The electron repulsion of 4-pyrone from density matrices under an energy cap

4-Pyrone, C₅H₄O₂, is the planar ring O–CH–CH–C(O)–CH–CH, numbered 1 to 6 in that order, with O7 on C4. The ring atoms lie on a circle in the yz plane, with z pointing from its centre to O1 and numbers increasing from +z towards +y, and outside bonds are radial. Its bonds, and their symmetric copies, are O1–C2 = 1.34, C2–C3 = 1.36, C3–C4 = 1.47, C4–O7 = 1.23 and C–H = 1.09 Å. Ĥ is the Coulomb Hamiltonian of 8 π electrons (42 more are frozen) in 7 orbitals: π₁² π₂² π₃² π₄² of Hartree–Fock (RHF) in cc-pVDZ, and the 3 virtual π combinations closest to the STO-3G space. Its rounded integrals define a finite-basis problem, not the continuum one. Energies are in mEh, with totals counted from E(RHF) = −341.382 Eh. The Fock levels are π₁ −670 (66% on O1), π₂ −529 (44% on O7), π₃ −401 (26% each on C2 and C6), π₄ −352 (27% on O7), π₅ 179 (28% on C4), π₆ 224 (26% each on C3 and C5) and π₇ 413 (34% on C4). Percentages are uncertified weights of orbitals on atoms and, below, of vectors in excitations i → a of the RHF determinant (only the largest are listed).

ψ is the lowest of 260 ¹A₁ states (in C₂v), and A is the electron repulsion, Σ1/r_ij over pairs of the 8 active electrons (in Eh). Operators are projected on these states. Enclose ⟨A⟩ in ψ by semidefinite programs over the 365 elements of the one- and two-electron density matrices, given the electron number N, the spin S and an upper bound U on the energy. Bounds are rounded outwards. Widths are taken from the printed bounds; other table entries, intermediate steps and diagnostics use unrounded values.

On the ¹A₁ states, verified factorizations give A₋ = 6.97 ≤ A ≤ A₊ = 9.27. Every state has ⟨O†O⟩ ≥ 0 for O ~ aa (D), a†a† (Q) and a†a (G), and ⟨O†O + OO†⟩ ≥ 0 for aaa (T1) and a†aa (T2). For O ~ a†a that keep its spin and spatial symmetry, the eigenstate ψ also obeys 11 Brillouin equations ⟨[Ĥ, O]⟩ = 0 (B) and, being the lowest, stability, ⟨[O†, [Ĥ, O]]⟩ ≥ 0 (St). So ⟨A⟩ lies between the extremes of A over all density matrices that pass these tests and have ⟨Ĥ⟩ ≤ U; no gap is needed. With U = −73.59, from full CI, verified dual solutions give these intervals, whose widths are in units of 0.112, the distance from RHF's 7.349 to the uncertified true 7.237:
conditions | largest block | seconds | energy ≥ | ⟨A⟩ | width
D and occupations ≤ 2 | 18 | 0.38 | −2642 | [4.39, 7.38] | 27
DQ | 18 | 0.43 | −196 | [6.09, 7.33] | 11
DQG | 29 | 0.87 | −81.0 | [7.17, 7.28] | 0.98
DQG + B | 29 | 0.81 | −81.0 | [7.187, 7.259] | 0.64
DQG + T1 + T2 | 185 | 22 | −73.77 | [7.229, 7.245] | 0.14
DQG + T1 + T2 + B | 185 | 21 | −73.77 | [7.2322, 7.2416] | 0.084

B removes 35% of the DQG width. It cannot raise the energy bound, since the relaxed set is closed under orbital rotations. T1 and T2 take the distance from that bound to U from 7.41 to 0.18, for which a square-root law predicts a width of 0.11×√(0.18/7.41) ≈ 0.017; it is 0.016. Keeping occupations between 0 and 2, DQG + B gives [7.177, 7.262] without D, [7.11, 7.27] without Q and [6.10, 7.28] without G.

On states of this N and S, with the squares O†O sorted by O's spin, the DQG certificates read, with rounded multipliers, A − 7.17 ⪰ 0.00331(U − Ĥ) + squares, whose mean in ψ includes 37% from singlet G, 26% from singlet Q and 19% from triplet G; and 7.28 − A ⪰ 0.00371(U − Ĥ) + squares, whose mean in ψ includes 34% from singlet G, 26% from singlet Q and 22% from triplet G. DQG's extreme one-electron density matrices (uncertified) differ most in:
element | at the minimum | in ψ | at the maximum
π₁–π₅ | 0.098 | 0.018 | −0.053
π₂–π₇ | −0.024 | 0.021 | 0.062
π₄–π₅ | −0.003 | 0.065 | 0.081
π₄–π₇ | 0.041 | 0.009 | −0.037
The minimum has |⟨[Ĥ, O]⟩| = 96 for the rotation of π₁ into π₅, and a violated doublet T2 condition, led by a†(π₄) a(π₂) a(π₆). The maximum has |⟨[Ĥ, O]⟩| = 84 for the rotation of π₁ into π₅, and a violated doublet T2 condition, led by a†(π₃) a(π₅) a(π₂).

Looser caps give these intervals, beside the extremes over genuine states under the same cap:
cap U | all ¹A₁ states (uncertified) | DQG | DQG + B | DQG + B + St
none | – | [6.92, 9.31] | [6.94, 9.31] | [6.94, 8.28]
0 (RHF) | [7.10, 7.42] | [7.06, 7.42] | [7.11, 7.36] | [7.11, 7.36]
−69.3 (CISD) | [7.202, 7.275] | [7.15, 7.29] | [7.178, 7.269] | [7.178, 7.269]
−73.59 (full CI) | [7.2354, 7.2392] | [7.17, 7.28] | [7.187, 7.259] | [7.187, 7.259]

Under the RHF cap, DQG + B gives a narrower interval than perfect knowledge of which density matrices belong to states would. With no cap, B and St leave 56% of DQG's interval, and B alone 99%. The RHF value, 7.34909, is first excluded by DQ, and DQG + T1 + T2 + B proves that correlation in this space lowers ⟨A⟩ by 0.1074 to 0.1169 Eh.